The first electron miniband of an InGaAs-based superlattice with two layers in 7.5 nm

At zero in-plane momentum, an electron's envelope u(z) has H = −(d/dz) p (d/dz) + V, with p = (38.1/m) meV nm² for a relative mass m. These model layers repeat without end:

layer | material | d (nm) | V (meV) | m
1 | In0.52Al0.48As | 2.5 | 520 | 0.075
2 | In0.53Ga0.47As | 5 | 0 | 0.043

Enclose miniband 1 for all Bloch vectors, in meV.

All bounds are rounded outwards (lower ones down, upper ones up). Widths, gaps and percentages come from the printed bounds.

A free (Neumann) cut lets u jump, so it can only lower the levels. A hard (Dirichlet) one forces u = 0, and can only raise them. Neither leaves any dependence on the Bloch vector. Cutting all two interfaces leaves boxes with levels V + p(jπ/d)², from j = 0 if free and j = 1 if hard. Here p ≈ 508.0, 886.0 and pπ²/d² ≈ 802.2, 349.8. Rounded outwards, the free levels start 0, 349 and the hard ones 350, 1323.

Each level is certified by a count. A layer's solution with end values u and w gives ⟨H − E⟩ = a(u² + w²) − 2buw, where q = √(|E − V|/p), a = pq cot qd and b = pq/sin qd (hyperbolic if E < V). Adding these forms gives an exact Schur complement, a cyclic matrix in which neighbouring interfaces couple by −b (the last by +b if u is antiperiodic). So the levels below E number Σ ⌊qd/π⌋, over layers with E > V, plus that matrix's negative pivots (Wittrick–Williams).

By Floquet theory the bottom of miniband 1 is the first periodic level. At E = 108.2, with p and q unrounded in the later columns:

layer | E − V | q | qd | a | b
1 | −411.8 | 0.9003 | 2.251 | 467.64 | 97.41
2 | 108.2 | 0.3495 | 1.747 | −55.21 | 314.51

From the interface before layer 1, the diagonal is 412.43, 412.43 and the corner entry −411.92. These rounded entries have pivots 412, 1.0, of the same signs as the exact ones, so the count is 0 + 0 = 0 and the bottom is above 108.2.

The top of miniband 1 is the first antiperiodic level. At E = 142:

layer | E − V | q | qd | a | b
1 | −378 | 0.8626 | 2.157 | 450.10 | 102.80
2 | 142 | 0.4003 | 2.002 | −163.04 | 390.38

From the interface before layer 1, the diagonal is 287.06, 287.06 and the corner entry 287.58. These rounded entries have pivots 287, −1.0, of the same signs as the exact ones, so the count is 0 + 1 = 1 and the top is below 142.

Bisecting on the same count gives the levels for each choice of cut:

cut at | bottom ≥ | top ≤ | excess over the last row's width | time
every interface | 0 | 350 | 940% | –
middle of layer 1 only | 108.29 | 141.93 | none to these digits | 33 ms on average
middle of layer 2 only | 108 | 429 | 854% | –
no cut | 108.29 | 141.93 | – | 20 ms

With no cut, the bottom is also at most 108.30 and the top at least 141.92, so the width lies in [33.62, 33.64]. Miniband 2 starts in [428.65, 428.66], so the gap above lies in [286.72, 286.74].